Proving the ground-state spin of a seven-site cluster with 12 bonds as a hopping varies

The seven sites have one orbital each, and the 12 bonds are 1–2–…–7, 1–7, 2–5, 3–6, 3–7, 4–7 and 5–7. The Hamiltonian is H = −t Σ hᵢⱼ + U Σ nᵢ↑nᵢ↓ + V Σ (nᵢ − 1)(nⱼ − 1), where hᵢⱼ = Σσ (c†ᵢσ cⱼσ + h.c.) hops along a bond. Here t = 1, U = 6 and V = 1.5 on the bonds, so energies are in units of t.

Let H(λ) be this Hamiltonian with the hopping on 2–3 and 2–5 multiplied by λ. E(S) is the finite model's lowest energy with five electrons and total spin S. Which spin is lowest at each point of 0.4 ≤ λ ≤ 2.4?

Lower bounds are rounded down, intervals where the spin is proved are rounded inwards, and those that contain a crossing outwards. Percentages come from the printed intervals.

Values on a grid prove nothing in between, but each E is a minimum of functions linear in λ, and so is concave. It therefore lies above the chord through any two lower bounds, between their points, and below the straight line ⟨H(λ)⟩ of any one trial state, whose slope is that state's hopping energy on the scaled bonds per unit λ. The lower bounds below come from verified Cholesky factorizations (the numbers of multiplets are 490 for S = 1/2 and 224 for S = 3/2; 1.0 s in all), and the lines from the lowest state at each point, rounded upwards.

λ | E(1/2) ≥ | line above E(1/2) | E(3/2) ≥ | line above E(3/2) | other spins ≥
0.4 | −5.5925 | −5.6429 + 0.1264λ | −5.4636 | −5.4044 − 0.1477λ | −3.3030
0.65 | −5.6047 | −5.4534 − 0.2325λ | −5.5955 | −5.0374 − 0.8585λ | −3.4590
0.7 | −5.6183 | −5.4011 − 0.31λ | −5.6393 | −5.0144 − 0.8926λ | −3.4942
1 | −5.7853 | −4.9522 − 0.8329λ | −5.9368 | −4.8481 − 1.0886λ | −3.7304
1.5 | −6.4290 | −4.1982 − 1.4871λ | −6.5571 | −4.4767 − 1.3869λ | −4.1991
1.8 | −6.9634 | −3.3637 − 1.9997λ | −6.9980 | −4.2073 − 1.5502λ | −4.5138
1.88 | −7.1266 | −3.2185 − 2.0787λ | −7.1237 | −4.1308 − 1.5919λ | −4.6010
2 | −7.3824 | −3.0193 − 2.1815λ | −7.3303 | −3.5193 − 1.9054λ | −4.7341
2.4 | −8.3055 | −2.5259 − 2.408λ | −8.1350 | −3.0737 − 2.1088λ | −5.1947

The lines above E(3/2) from λ = 1 and 1.5 meet at λ ≈ 1.2451, at a height of −6.2035. The nearest rival chord, under E(1/2), is at −6.1008 there and clears both ends too, so S = 3/2 on that whole interval. Between λ = 0.65 and 0.7, the chord under E(3/2) minus the line −5.4534 − 0.2325λ above E(1/2) goes from 0.009025 to −0.02315, which gives S = 1/2 from 0.65 up to 0.6640. Between λ = 1 and 0.7, the chord under E(1/2) minus the line −4.8481 − 1.0886λ above E(3/2) goes from 0.1514 to −0.00818, which gives S = 3/2 from 1 down to 0.716. The points were chosen one at a time, each near the middle of a long stretch that was still open. Using every interval's chords and the lines from its two ends, they decide this much:

point added | proved | share of the range left open
0.4 and 2.4 | S = 1/2 on (0.4, 0.48) and (2.25, 2.4) | 89%
1 | S = 1/2 on (0.4, 0.54) and (2.2, 2.4); S = 3/2 on (0.81, 1.21) | 63%
1.5 | S = 1/2 on (0.4, 0.54) and (2.15, 2.4); S = 3/2 on (0.81, 1.68) | 37%
2 | S = 1/2 on (0.4, 0.54) and (1.92, 2.4); S = 3/2 on (0.81, 1.74) | 23%
0.7 | S = 1/2 on (0.4, 0.62) and (1.92, 2.4); S = 3/2 on (0.68, 1.74) | 12%
1.8 | S = 1/2 on (0.4, 0.62) and (1.9, 2.4); S = 3/2 on (0.68, 1.86) | 5.0%
0.65 | S = 1/2 on (0.4, 0.664) and (1.9, 2.4); S = 3/2 on (0.666, 1.862) | 2.0%
1.88 | S = 1/2 on (0.4, 0.664) and (1.8746, 2.4); S = 3/2 on (0.6659, 1.8732) | 0.17%

The doublet and the quartet cross somewhere in 0.6640 ≤ λ ≤ 0.6659. At λ = 0.65 their lines' slopes are −0.2325 and −0.8585, so raising λ favours the quartet. The quartet and the doublet cross somewhere in 1.8732 ≤ λ ≤ 1.8746. At λ = 1.88 their lines' slopes are −1.5919 and −2.0787, so raising λ favours the doublet.